Temple and Lehmann bounds for a Coulomb potential with a Gaussian core in the s wave

In the continuum in three dimensions, H = −½∇² + V(r) in atomic units, with V(r) = −1/r + 2e^(−r²). Bound the lowest level E with ℓ = 0, using N-term polynomials in r times r e^(−0.4r) or in r² times r e^(−0.07r²) as reduced radial functions. Errors are relative to the binding energy.

Bounds are rounded outwards (lower ones down, upper ones up), and Temple's parameter ρ is rounded down. Errors and the gap come from the printed numbers.

Temple's bound, E ≥ ⟨H⟩ − σ²/(ρ − ⟨H⟩) with σ² = ⟨H²⟩ − ⟨H⟩², follows from (H − E)(H − ρ) ≥ 0. It needs a ρ above ⟨H⟩ and no higher than the rest of this sector's spectrum. Interval arithmetic shows V ≥ −1/r. That Coulomb potential, a constant plus ½[−b/r] with b = 2, adds ½[−b²/(2n + 2)²] to that constant for n nodes. It therefore has its second level at ½[−(2/4)²] ≈ −0.1250, so take ρ = −0.125. For reference, node counting gives −0.23472 < E < −0.23471. The tables give the N-term Ritz upper bound, that state's variance and Temple bound, and Lehmann's lower bound. Brackets give errors from the middle of the node count's interval.

For u = r e^(−0.4r), Hu/u = −0.6/r − 0.08 + 2e^(−r²). ⟨1/r⟩ = 2/5 = 0.4 and ⟨e^(−r²)⟩ ≈ 0.0492417, so ⟨H⟩ ≈ −0.221517. The square is 0.36/r² + 0.096/r + 0.0064 − 2.4e^(−r²)/r − 0.32e^(−r²) + 4e^(−2r²), so ⟨H²⟩ ≈ 0.115200 + 0.038400 + 0.006400 − 0.161103 − 0.015757 + 0.087728 ≈ 0.070868 and σ² ≈ 0.021798. Temple subtracts 0.021798/0.096517 ≈ 0.2258.
With u normalized and ru added, the matrices of 1, H and H² are S ≈ [[1, 3.75], [3.75, 18.75]], H ≈ [[−0.221517, −0.805141], [−0.805141, −3.14022]] and G ≈ [[0.0708675, 0.194332], [0.194332, 0.720811]]. From the unrounded entries, Ritz's equation is λ² + 0.267754λ + 0.0101032 ≈ 0. Lehmann's bound, the best Temple bound in the span, is the root below ρ of det(G − ρH − λ(H − ρS)), here λ² − 0.0838452λ − 0.148733 ≈ 0.
N | Ritz | its σ² | its Temple bound | Lehmann
1 | −0.2215 (5.6%) | 0.0218 | −0.448 (91%) | −0.448 (91%)
2 | −0.222 (5.4%) | 0.0258 | −0.488 (108%) | −0.347 (48%)
3 | −0.2277 (3.0%) | 0.0199 | −0.422 (80%) | −0.346 (47%)
4 | −0.231641 (1.3%) | 0.023176 | −0.449 (91%) | −0.330 (41%)
6 | −0.2324 (0.99%) | 0.0294 | −0.507 (116%) | −0.296 (26%)
8 | −0.2330 (0.73%) | 0.0179 | −0.399 (70%) | −0.265 (13%)
At N = 8 (1.3 s), the Ritz state's innermost 1% of probability carries 83% of σ², and its outermost 1% carries under 1%. The node count's ρ = −0.084 would take Lehmann's bound to −0.2362 (0.63%).

For u = r e^(−0.07r²), Hu/u = −1/r + 0.21 − 0.0098r² + 2e^(−r²). ⟨1/r⟩ = √14/(5√π) ≈ 0.4222008, ⟨r²⟩ = 75/7 ≈ 10.71429 and ⟨e^(−r²)⟩ = 7√399/3249 ≈ 0.04303629, so ⟨H⟩ ≈ −0.231128. The square is 1/r² − 0.42/r + 0.0441 + 0.0196r − 0.004116r² + 0.00009604r⁴ − 4e^(−r²)/r + 0.84e^(−r²) − 0.0392r²e^(−r²) + 4e^(−2r²), so ⟨H²⟩ ≈ 0.280000 − 0.177324 + 0.044100 + 0.059108 − 0.044100 + 0.018375 − 0.207397 + 0.036150 − 0.002220 + 0.066932 ≈ 0.07362 and σ² ≈ 0.02020. Temple subtracts 0.02020/0.1061 ≈ 0.1904.
Adding r²u gives S ≈ [[1, 10.7143], [10.7143, 191.327]], H ≈ [[−0.231128, −2.52747], [−2.52747, −28.1012]] and G ≈ [[0.0736242, 0.615554], [0.615554, 7.48304]]. From the unrounded entries, Ritz's equation is λ² + 0.237319λ + 0.00139677 ≈ 0. Lehmann's is λ² + 0.106876λ − 0.0907777 ≈ 0.
N | Ritz | its σ² | its Temple bound | Lehmann
1 | −0.2311 (1.5%) | 0.0202 | −0.422 (80%) | −0.422 (80%)
2 | −0.2312 (1.5%) | 0.01908 | −0.411 (75%) | −0.360 (53%)
3 | −0.2332 (0.65%) | 0.0207 | −0.425 (81%) | −0.354 (51%)
4 | −0.2334 (0.56%) | 0.01967 | −0.415 (77%) | −0.328 (40%)
6 | −0.2335 (0.52%) | 0.0189 | −0.408 (74%) | −0.316 (35%)
8 | −0.2336 (0.48%) | 0.0180 | −0.400 (70%) | −0.311 (33%)
At N = 8 (60 ms), the Ritz state's innermost 1% of probability carries 91% of σ², and its outermost 1% carries under 1%.

With ρ = −0.125, the tables give at best −0.265 ≤ E ≤ −0.2336, a gap of 13%.